Rydberg blockade on a 7-site patch of the honeycomb lattice, at detuning Δ = 0.5

7 atoms sit on a triangular grid of spacing 1 (dots are empty):
   .   1
 2   3
   .   4
 5   6
   .   7
A radius of 1.3 blockades 6 pairs: 1–3, 2–3, 3–4, 4–6, 5–6, 6–7. No such pair may be doubly excited. In units of half the Rabi frequency, H = −Σ σˣᵢ − Δk on the allowed configurations, where k counts excited atoms and Δ = 0.5. Bound the lowest energy E₀.

Bounds, including those on Hψ/ψ, ⟨k⟩ and the cliques' levels, are rounded outwards (lower ones down, upper ones up). Widths come from the printed bounds.

Keeping the blockade only inside the cliques {1,3}, {2}, {4}, {5,6}, {7} enlarges the space, which can only lower the energy. Each clique is then a superatom whose drive grows as √size, with lowest level −(0.5 + √(0.25 + 4×2))/2 > −1.687 and −(0.5 + √(0.25 + 4×1))/2 > −1.281, so E₀ ≥ −2×1.687 − 3×1.281 = −7.217.

Off-diagonal elements are ≤ 0, so E₀ ≥ min Hψ/ψ for any ψ > 0 (Barta). The N(k) configurations with k excitations leave at most F(k) atoms free to be excited. Take ψ = 1.04ᵏ. Then Hψ/ψ (last column) is lowest for an excited set that leaves the most free:
k | N | such a set | its free atoms | F | −k/1.04 − 0.5k − 1.04F ≥
0 | 1 | {} | {1…7} | 7 | −7.28
1 | 7 | {1} | {2,4,5,6,7} | 5 | −6.67
2 | 15 | {1,2} | {4,5,6,7} | 4 | −7.09
3 | 12 | {1,2,4} | {5,7} | 2 | −6.47
4 | 5 | {1,2,4,5} | {7} | 1 | −6.89
5 | 1 | {1,2,4,5,7} | {} | 0 | −7.31
So this ψ gives E₀ ≥ −7.31. From above, ψ = 1.4ᵏ weights the rows by N×1.96ᵏ ≈ 1, 13.7, 57.6, 90.4, 73.8, 28.9. The unrounded weights give ⟨k⟩ ≥ 3.164, so E₀ ≤ −(0.5 + 2/1.4)⟨k⟩ ≤ −6.10.

Now let ψ be any function of k. Barta gives E₀ ≥ −6.8 if every ratio r(k) = ψ(k+1)/ψ(k) has F(k)r(k) ≤ 6.8 − 0.5k − k/r(k−1). Rounding each down:
  r(0) = 6.8/7 → 0.971
  r(1) = (6.8 − 0.5 − 1/0.971)/5 → 1.054
  r(2) = (6.8 − 1 − 2/1.054)/4 → 0.975
  r(3) = (6.8 − 1.5 − 3/0.975)/2 → 1.111
  r(4) = (6.8 − 2 − 4/1.111)/1 → 1.199
and finally 6.8 − 2.5 − 5/1.199 ≈ 0.13 ≥ 0. This is a tridiagonal eigenproblem with squared off-diagonals (k+1)F(k) = 7, 10, 12, 8, 5. Rayleigh's upper bound replaces F(k) by its mean (k+1)N(k+1)/N(k), giving 7, 2²×15/7 ≈ 8.57, 3²×12/15 ≈ 7.20, 4²×5/12 ≈ 6.67, 5²×1/5 ≈ 5.00.

Or each excited atom brings its own factor:
atoms | neighbours | factor | true occupation ≈
1, 2, 5, 7 | 1: {3} | 1.2 | 0.61
4 | 4: {3,6} | 1.2 | 0.59
3, 6 | 3: {1,2,4} | 0.35 | 0.01
Of the 41 configurations, none is worse than the first of these three:
  {3,6} excited, none free: −1 − 2/0.35 ≥ −6.715
  none excited, all free: −5×1.2 − 2×0.35 ≥ −6.700
  {1,2,4,5,7} excited, none free: −2.5 − 5/1.2 ≥ −6.667
So E₀ ≥ −6.715, against −7.31 with one factor.

Barta's and Rayleigh's bounds, each optimized separately, with parameters counted after symmetry and widths relative to the 3.94 that driving provably gains below −2.5:
  ψ(k), from the two tridiagonal eigenvalues (5 parameters): [−6.7912, −6.1385], 17%
  a factor per excited atom (3 parameters): [−6.6820, −6.4384], 6.2%
  × a function of k (7 parameters): [−6.5178, −6.4392], 2.0%
  × a factor per free atom (9 parameters): [−6.4525, −6.4400], 0.32%
  × pair factors at distance 2 in the blockade graph (11 parameters): [−6.4417, −6.4400], 0.043%
  eigenvector (all 41 configurations): [−6.4401, −6.4400]

Eigenvectors also give E₀ ≥ −5.7243 at Δ = 0.25 and −7.2359 at 0.75. By concavity in Δ, the ground state's ⟨k⟩ lies between 4(6.44 − 5.7243) = 2.8628 and 4(7.2359 − 6.44) = 3.1836.